Consistent marginals for the spin-(½, 3/2) Kitaev–Heisenberg bond-alternating chain with single-ion anisotropy and a staggered field along z

Each cell n ∈ ℤ has spins aₙ and bₙ of lengths ½ and 3/2 (ħ = 1), and

H = Σₙ [−aₙ·bₙ − 2 (aˣₙbˣₙ + bᶻₙaᶻₙ₊₁) + 0.5 bₙ·aₙ₊₁ − (bᶻₙ)² + 0.25 aᶻₙ − 0.25 bᶻₙ].

Bound the ground-state energy per cell, e, by requiring a cluster's density matrix to look translation invariant.

Gaps and percentages come from the printed, rounded numbers, unless stated otherwise.

On the consecutive sites a₁, b₁, a₂, b₂ (written a₁…b₂), sharing each term equally among its copies gives

K = −(1/2) [a₁·b₁ + a₂·b₂ + (bᶻ₁)² + (bᶻ₂)²] − aˣ₁bˣ₁ − aˣ₂bˣ₂ + (1/2) b₁·a₂ − 2 bᶻ₁aᶻ₂ + (1/8) (aᶻ₁ + aᶻ₂) − (1/8) (bᶻ₁ + bᶻ₂),

whose translates add up to H. The sectors of K begin at −4.5344 for even parity of the number of steps down from all spins up and −4.260 for odd. So e ≥ −4.5344 (bounds are verified and rounded outwards). Averaged over translations, the true state has the same reduced density matrix (marginal) on a₁b₁ and a₂b₂, and minimizing ⟨K⟩ under that condition raises the bound to −4.5238. To see what matters, each row below requires one more operator to have the same mean on all its copies in the cluster. Each was picked for its gain and simplicity, from up to 13 tried at that step. Any last rows that gained almost nothing are left out.

operator | copies' means in the previous optimal density matrix | e ≥ | part of the full gain so far
aʸₙbʸₙ | −0.169, −0.109 | −4.5243 | 95%
aₙ·bₙ | 0.739, 0.742 | −4.52401 | 98%

The multipliers of these conditions add terms that cancel between translates. Rounded, they give the certificate

K′ = −0.75 a₁·b₁ − 0.25 a₂·b₂ − aˣ₁bˣ₁ − aˣ₂bˣ₂ + 0.5 b₁·a₂ − 2 bᶻ₁aᶻ₂ − 0.5 (bᶻ₁)² − 0.5 (bᶻ₂)² + 0.125 aᶻ₁ + 0.125 aᶻ₂ − 0.125 bᶻ₁ − 0.125 bᶻ₂ − 0.25 aʸ₁bʸ₁ + 0.25 aʸ₂bʸ₂.

The sectors of K′ begin at −4.5241 for even parity and −4.256 for odd. So e ≥ −4.5241. The last row's −4.52401 uses the multipliers before rounding, and the full −4.5238 uses all the conditions, in separate certificates.

On b₁…b₃, equal shares give −4.58687, and equal marginals on b₁a₂b₂ and b₂a₃b₃ give −4.52063.

operator | copies' means in the previous optimal density matrix | e ≥ | part of the full gain so far | lost if only this row is dropped (from unrounded values)
(bᶻₙ)² | 2.25, 2.13, 2.01 | −4.52446 | 94% | 48%
(bˣₙ)² | 0.82, 0.92, 0.95 | −4.52271 | 97% | 4%
aʸₙbʸₙ | −0.127, −0.136 | −4.52164 | 98% | 2%

Rounded, the multipliers of these conditions give

K″ = −0.5 a₂·b₂ − 0.5 a₃·b₃ − aˣ₂bˣ₂ − aˣ₃bˣ₃ + 0.25 b₁·a₂ + 0.25 b₂·a₃ − bᶻ₁aᶻ₂ − bᶻ₂aᶻ₃ + 0.2 (bᶻ₁)² − 0.9 (bᶻ₂)² − 0.3 (bᶻ₃)² + 0.125 aᶻ₂ + 0.125 aᶻ₃ − 0.1 bᶻ₁ − 0.05 bᶻ₂ − 0.1 bᶻ₃ − 0.1 (bˣ₂)² + 0.1 (bˣ₃)² + 0.3 aʸ₂bʸ₂ − 0.3 aʸ₃bʸ₃.

The sectors of K″ begin at −4.52435 for even parity and −4.508 for odd. So e ≥ −4.52435. The last row's −4.52164 uses the multipliers before rounding, and the full −4.52063 uses all the conditions, in separate certificates.

Matrix-product states of bond dimension χ give e ≤ −4.51951 (χ = 2) and −4.52019 (χ = 4 to 32). The best product state found has −4.37500, so the correlation energy is about 0.14519. The table's three lower bounds impose no condition, equal means for the terms of H, and equal marginals. The gap from the third to −4.52019 is given relative to the correlation energy.

best cluster tried of each length | states | no condition | terms of H | marginals | gap | time
b₁a₂b₂ | 32 | −4.667 | −4.5261 | −4.5254 | 3.6% | 0.04 s
a₁…b₂ | 64 | −4.5344 | −4.5241 | −4.5238 | 2.5% | 0.05 s
b₁…b₃ | 256 | −4.58687 | −4.52082 | −4.52063 | 0.30% | 0.5 s
b₁…a₄ | 512 | −4.603 | −4.52055 | −4.52051 | 0.22% | 3 s

Hence −4.52051 ≤ e ≤ −4.52019. The lower bound comes from the marginals on b₁…a₄, by a separate certificate that is not printed. On b₁…a₄, operators outside H close 11% of the gap left at −4.52055.

uncertified mean | optimum on 4 spins | on 6 | trial state
aₙ·bₙ | 0.740 | 0.740 | 0.740
aˣₙbˣₙ | 0.162 | 0.156 | 0.156
bₙ·aₙ₊₁ | 0.657 | 0.673 | 0.676
bᶻₙaᶻₙ₊₁ | 0.684 | 0.688 | 0.689
(bᶻₙ)² | 2.175 | 2.181 | 2.182
aᶻₙ | 0.468 | 0.470 | 0.471
bᶻₙ | 1.455 | 1.460 | 1.460
aʸₙbʸₙ | −0.132 | −0.131 | −0.131

The optimum has entropy under 0.01 bits on a₁…b₂ but 0.05 on a₁b₁, a drop that no translation-invariant state can have. On b₁…a₄ the drop is 0.38 bits.

With coefficient g on O = −aᶻₙ + bᶻₙ, equal marginals within b₁…b₃ and freshly optimized trial states with χ ≤ 16 give:

g | e ≥ | e ≤ | product state | gap | ⟨O⟩ at the optimum | in the trial state
−0.125 | −4.39709 | −4.39662 | −4.25000 | 0.32% | 0.987 | 0.988
−0.25 | −4.52063 | −4.52019 | −4.37500 | 0.30% | 0.989 | 0.989
−0.375 | −4.64437 | −4.64395 | −4.50000 | 0.29% | 0.991 | 0.991
−0.5 | −4.76827 | −4.76787 | −4.62500 | 0.28% | 0.992 | 0.992
−0.75 | −5.01647 | −5.01607 | −4.87500 | 0.28% | 0.994 | 0.994